Choosing moments to bound the energy of a C₁₂H₁₂ non-Kekulé diradical with one square in the Hubbard model

The molecule is C₁₂H₁₂, with the SMILES [CH2]C=C(C=C)C1=CC=C1C([CH2])=C. Its 12 carbons, numbered in that order, have one π orbital each, and the 12 bonds are 1–2–3–4–5, 6–7–8–9–10–11, 3–6, 6–9 and 10–12. The Hamiltonian is H = −t Σ hᵢⱼ + U Σ nᵢ↑nᵢ↓, where hᵢⱼ = Σσ (c†ᵢσ cⱼσ + h.c.) hops along a bond. Here t = 1 and U = 6, so energies are in units of t.

E₀ is the lowest energy of this finite lattice model with 12 π electrons. Which of 12 families of constraints raise a lower bound on it most cheaply?

Bounds are rounded outwards (lower ones down, upper ones up), and in the table of candidates, shares between 1.5% and 2% are rounded down. Unless stated otherwise, gaps and percentages come from the printed numbers.

The Hückel levels are ±2.397, ±1.797, ±1.372, ±1, ±0.378 and 0 (twice), so 12 free electrons leave an open shell, with two in the two orbitals at 0, at a total of −13.89. With the interaction, the best determinant found, with Sᶻ = 1, gives E₀ ≤ −3.821, and a Lanczos vector of spin 1 over 853,776 determinants gives E₀ ≤ −4.817. Their difference, 0.996, serves as the correlation energy.

A ground state makes the matrix ⟨A†B⟩ positive semidefinite for A, B in any list of operators, and has ⟨A†(Σnᵢ − 12)⟩ = 0, so the least ⟨H⟩ under these conditions is a lower bound. The first list has 1, cᵢσ, nᵢ, nᵢ↑nᵢ↓, cᵢ↑cᵢ↓, the spins Sᵢ and their adjoints. Averaging over spin rotations, particle–hole conjugation and the four permutations of the atoms that preserve H leaves 190 unknown moments, and the bound is −13.889, which up to rounding is no better than dropping the interaction. No state has the optimal moments found. They make atom 2 empty, single and double with probabilities p₀ = 0.000, p₁ = 1.000 and p₂ = 0.000, for which Cauchy–Schwarz limits √(⟨h₁₂⟩² + ⟨h₂₃⟩²) to √(8p₁)(√p₀ + √p₂) = 0.00, yet they have √(1.778² + 0.878²) = 1.98.

At atom 3 the equations of motion are
  [c₃↑, H] = −c₂↑ − c₄↑ − c₆↑ + 6n₃↓c₃↑,
  [n₃↓c₃↑, H] = 6n₃↓c₃↑ − (n₃↓c₂↑ − S⁻₃c₂↓ + c†₂↓c₃↑c₃↓) − (n₃↓c₄↑ − S⁻₃c₄↓ + c†₄↓c₃↑c₃↓) − (n₃↓c₆↑ − S⁻₃c₆↓ + c†₆↓c₃↑c₃↓).
They suggest some of these 12 candidates, each taken together with adjoints, spin-rotated images and i ↔ j:
- Hubbard operators: nᵢ↓cᵢ↑ on the 12 atoms
- hops: Σσ c†ᵢσ cⱼσ on the 12 bonds
- singlet pairs: cᵢ↑cⱼ↓ − cᵢ↓cⱼ↑ on the 12 bonds
- spin-dressed electrons: Sᶻᵢcⱼ↑ + S⁻ᵢcⱼ↓ on the 12 bonds
- charge-dressed electrons: nᵢcⱼ↑ on the 12 bonds
- pair-dressed holes: c†ⱼ↓cᵢ↑cᵢ↓ on the 12 bonds
- exchange operators: Sᵢ·Sⱼ on the 12 bonds
- distant charge dressings: nᵢcₖ↑ on the 14 pairs i, k two bonds apart
- distant hops: c†ᵢσ cₖσ′ on the 14 pairs i, k two bonds apart
- three-site density matrices: ρ ⪰ 0 on the 16 connected triples
- four-site density matrices: ρ ⪰ 0 on the 22 connected sets of four
- stationarity conditions: ⟨[H, A†B]⟩ = 0, true of any eigenstate, for A and B of the form cᵢ↑ or nᵢ↓cᵢ↑

Each round tries every candidate left. The table gives the share of the remaining gap that it closes, and in brackets the moments that it adds. Of those that close at least 2% and a third of the round's largest share, the best per added moment is kept. A row ends when its family is kept, and too large means over 3500 moments. We stop after six rounds. Figures for sets whose bounds aren't printed use unrounded values.

candidate | round 1 | round 2 | round 3 | round 4 | round 5 | round 6
Hubbard operators | 86% (56)
hops | 58% (148) | 0% (148) | 0% (148) | 3% (98) | 3% (98) | 1% (98)
singlet pairs | 60% (40) | 0% (40) | 0% (40) | 4% (27) | 4% (27) | 1.5% (27)
spin-dressed electrons | 0% (143) | 57% (202)
charge-dressed electrons | 71% (143) | 16% (202) | 3% (308) | 12% (247) | 10% (247) | 12% (313)
pair-dressed holes | 58% (123) | 5% (191) | 1.5% (321) | 15% (247) | 13% (247)
exchange operators | 0% (108) | 0% (108) | 0% (108) | 0% (71) | 0% (71) | 0% (71)
distant charge dressings | 0% (170) | 3% (244) | 1% (393) | 3% (345) | 3% (345) | 7% (450)
distant hops | 0% (355) | 0% (335) | 40% (302) | 0% (289) | 0% (289) | 0.4% (283)
three-site density matrices | 81% (447) | 37% (418) | 52% (357)
four-site density matrices | too large | too large | too large | too large | too large | too large
stationarity conditions | 0% (74) | 0% (53) | 0.3% (53) | 7% (40)

round | added | moments | largest block | seconds for the kept set | E₀ ≥ | gap/correlation energy
1 | Hubbard operators | 246 | 18 | 0.1 | −6.102 | 129%
2 | spin-dressed electrons | 448 | 36 | 0.2 | −5.370 | 56%
3 | three-site density matrices | 805 | 36 | 1.8 | −5.081 | 27%
4 | stationarity conditions | 845 | 36 | 1.3 | −5.063 | 25%
5 | pair-dressed holes | 1092 | 54 | 2.7 | −5.032 | 22%
6 | charge-dressed electrons | 1405 | 72 | 4.3 | −5.007 | 19%

The spin-dressed electrons work together with the Hubbard operators: they raise the bound by under 0.001 in round 1, but by 0.732 in round 2. Once the Hubbard operators are in, the gain from three-site density matrices falls from 7.326 to 0.472. Leaving one family out of the final set multiplies its gap by 2.9 (Hubbard operators), 2.5 (spin-dressed electrons), 2.4 (three-site density matrices), 1.11 (stationarity conditions), 1.16 (pair-dressed holes) and 1.13 (charge-dressed electrons).

Here are some uncertified moments of the optima found, beside the symmetry-averaged trial state's. Spin correlations are left out where the energy needn't fix them yet.

moment | round 1 | round 2 | round 6 | trial state
⟨n₁↑n₁↓⟩ | 0.036 | 0.038 | 0.038 | 0.039
⟨n₂↑n₂↓⟩ | 0.061 | 0.061 | 0.060 | 0.059
⟨n₃↑n₃↓⟩ | 0.075 | 0.074 | 0.076 | 0.071
⟨n₆↑n₆↓⟩ | 0.066 | 0.068 | 0.070 | 0.068
⟨n₇↑n₇↓⟩ | 0.050 | 0.050 | 0.051 | 0.050
⟨h₁₂⟩ | 1.006 | 0.971 | 0.954 | 0.994
⟨h₂₃⟩ | 0.802 | 0.722 | 0.662 | 0.598
⟨h₃₆⟩ | 0.778 | 0.776 | 0.803 | 0.740
⟨h₆₇⟩ | 0.754 | 0.677 | 0.642 | 0.604
⟨h₆₉⟩ | 0.687 | 0.612 | 0.595 | 0.576
⟨S₁·S₂⟩ | – | −0.563 | −0.540 | −0.571
⟨S₂·S₃⟩ | – | −0.353 | −0.288 | −0.229
⟨S₃·S₆⟩ | – | −0.418 | −0.368 | −0.334
⟨S₆·S₇⟩ | – | −0.414 | −0.328 | −0.304

The mean occupations per one-electron orbital, each rounded on its own, are:

level | round 1 | round 2 | round 6 | trial state
−2.397 | 1.848 | 1.768 | 1.749 | 1.730
−1.797 | 1.768 | 1.704 | 1.679 | 1.646
−1.372 | 1.675 | 1.622 | 1.593 | 1.573
−1.000 | 1.555 | 1.545 | 1.515 | 1.531
−0.378 | 1.245 | 1.291 | 1.299 | 1.269
0.000 | 1.000 | 1.000 | 1.000 | 1.000
0.378 | 0.755 | 0.709 | 0.701 | 0.731
1.000 | 0.445 | 0.455 | 0.485 | 0.469
1.372 | 0.325 | 0.378 | 0.407 | 0.427
1.797 | 0.232 | 0.296 | 0.322 | 0.354
2.397 | 0.152 | 0.232 | 0.251 | 0.270

With the multipliers checked in interval arithmetic, the families kept give −5.007 ≤ E₀ ≤ −4.817. For other values of U, here is the bracket with the first list and Hubbard operators, and the share of it that one more family closes. Families that would need 1800 moments or more in the original model are left out.

U | 1 | 2 | 4 | 8 | 16
E₀ ≤ | −11.379 | −9.330 | −6.485 | −3.789 | −2.000
E₀ ≥ | −11.707 | −10.039 | −7.670 | −5.015 | −2.837
hops | 0% | 0% | 0% | 0% | 0%
singlet pairs | 0% | 0% | 0% | 0% | 0%
spin-dressed electrons | 68% | 63% | 58% | 57% | 60%
charge-dressed electrons | 12% | 14% | 15% | 17% | 16%
pair-dressed holes | 9% | 8% | 6% | 5% | 2%
exchange operators | 0% | 0% | 0% | 0% | 0%
distant charge dressings | 19% | 13% | 6% | 2% | 0.4%
distant hops | 0% | 0% | 0% | 0% | 0%
three-site density matrices | 29% | 31% | 34% | 39% | 43%
stationarity conditions | 0% | 0% | 0% | 0% | 0%